Quantum bond vibrations in a C₂₀H₁₆⁺ skeleton with one five-membered ring, one six-membered ring and one seven-membered ring

In a Su–Schrieffer–Heeger model without Coulomb terms, 19 π electrons in all, each of spin ½, move on 20 carbon atoms, bonded along 1–2–3–4–5–6–7–8–9–10–11–12–13–14–10, 5–20–19–18–17–6, 7–16–15–11. The one-electron matrix h has −t on each of the 22 bonds, and each t is the coordinate of its own untruncated oscillator, with the potential (t − 1)²/κ and the quantum ω. In units of an unstrained bond's hopping, κ = 0.8 and ω = 0.2. Enclose the ground energy E, counted from the free oscillators' zero-point energy.

Bounds are rounded outwards (lower ones down, upper ones up), and both terms of a bond's energy are rounded so as to lower it. The tables' gaps come from the printed numbers.

At t = 1, det(x + h) = (x⁴ + x³ − 3x² − x + 1)(x¹⁶ − x¹⁵ − 18x¹⁴ + 16x¹³ + 130x¹² − 101x¹¹ − 486x¹⁰ + 325x⁹ + 1010x⁸ − 570x⁷ − 1163x⁶ + 534x⁵ + 696x⁴ − 237x³ − 185x² + 34x + 16). The occupied Hückel levels are −2.391, −2.225, −1.759, −1.624, −1.356, −1.189, −1.095, −0.782, −0.477, −0.465, the last singly, which give −26.261. A Lewis structure that doubles 1–2, 3–4, 5–20, 6–17, 7–16, 8–9, 10–14, 11–15, 12–13, at t = 1.8, gives E ≤ −9·2.8 = −25.2.

At any geometry the electrons' energy is at least −tr|X| − μ, with X = h − μ, and tr|X| ≤ tr(A + XA⁻¹X)/2 for every matrix A > 0. That is quadratic in the t's, so H lies above a set of softened harmonic oscillators. For μ = 0 and a diagonal A, each atom adds −A/2. A bond gains −ct², with c the mean of 1/A on its two atoms, and its ground energy is −c/(1 − κc) + (ω/2)(√(1 − κc) − 1).
A = 2.3, as in McClelland's bound, gives E ≥ −20·1.15 − 22(0.6667 + 0.0193) = −38.092. Better, take A = 1.7 on the one atom with one bond, 2.2 on the 14 atoms with two bonds and 2.6 on the five atoms with three bonds:
one bond of type 1–2: c = 195/374, 1 − κc = 109/187, energy −0.8945 − 0.0237
nine bonds of type 2–2: c = 5/11, 1 − κc = 7/11, energy −0.7143 − 0.0203
nine bonds of type 2–3: c = 60/143, 1 − κc = 95/143, energy −0.6316 − 0.0185
three bonds of type 3–3: c = 5/13, 1 − κc = 9/13, energy −0.5556 − 0.0168
So E ≥ −(1·1.7 + 14·2.2 + 5·2.6)/2 − 1·0.9182 − 9·0.7346 − 9·0.6501 − 3·0.5724 = −37.8477.

From above, relaxing the bonds to t = 1 + κp, with p the bond order, moves the levels to −3.46, −3.23, −2.60, −2.47, −2.02, −1.80, −1.67, −1.23, −0.89, −0.64, at an elastic cost of 6.589. From the unrounded levels, that determinant gives E ≤ −32.782, and mixing in states with one phonon and one electron–hole pair gives E ≤ −32.940 (50 ms). The tables give upper minus lower bound relative to the upper bound's gain over Hückel, here 6.679. The choice A = |X|, with μ at the Fermi level, makes the inequality exact at one geometry, but here μ lies on the half-filled level, so |X| is singular. The first two rows are worked above, and the last bound is a separate certificate with a full matrix A.
A | E ≥ | gap
a number | −38.092 | 77%
by number of bonds | −37.8477 | 73%
optimized (20 ms) | −33.827 | 13%

The optimized A leaves frequencies of 0.35 to 0.82 times ω. Against the determinant it loses 1.045, 29% of that in the potential's minimum and 71% in zero-point energy, while the phonon admixture gains 0.158. Uncertified:
bonds | relaxed t | mean t in the lower bound
1–2 | 1.74 | 1.70
2–3, 4–5 | 1.30 | 1.34
3–4 | 1.69 | 1.63
5–6 | 1.46 | 1.43
5–20 | 1.50 | 1.47
6–7 | 1.29 | 1.31
6–17 | 1.50 | 1.48
7–8, 7–16 | 1.48 | 1.45
8–9, 15–16 | 1.50 | 1.53
9–10, 11–15 | 1.51 | 1.46
10–11 | 1.37 | 1.32
10–14, 11–12 | 1.34 | 1.41
12–13, 13–14 | 1.53 | 1.51
17–18 | 1.54 | 1.53
18–19 | 1.51 | 1.49
19–20 | 1.54 | 1.54

one change | range of relaxed t | E ≥, optimized A | E ≤ | gap
ω = 0.03 | as above | −33.132 | −32.809 | 4.9%
ω = 0.3 | as above | −34.186 | −33.006 | 17%
ω = 0.5 | as above | −34.847 | −33.120 | 25%
ω = 1 | as above | −36.333 | −33.345 | 42%
κ = 0.1 | 1.04 to 1.08 | −27.322 | −27.089 | 28%
κ = 0.2 | 1.08 to 1.18 | −28.283 | −27.925 | 22%
κ = 0.3 | 1.12 to 1.27 | −29.225 | −28.761 | 19%
κ = 1.2 | 1.40 to 2.13 | −37.468 | −36.290 | 12%
κ = 1.5 | 1.46 to 2.43 | −40.201 | −38.808 | 11%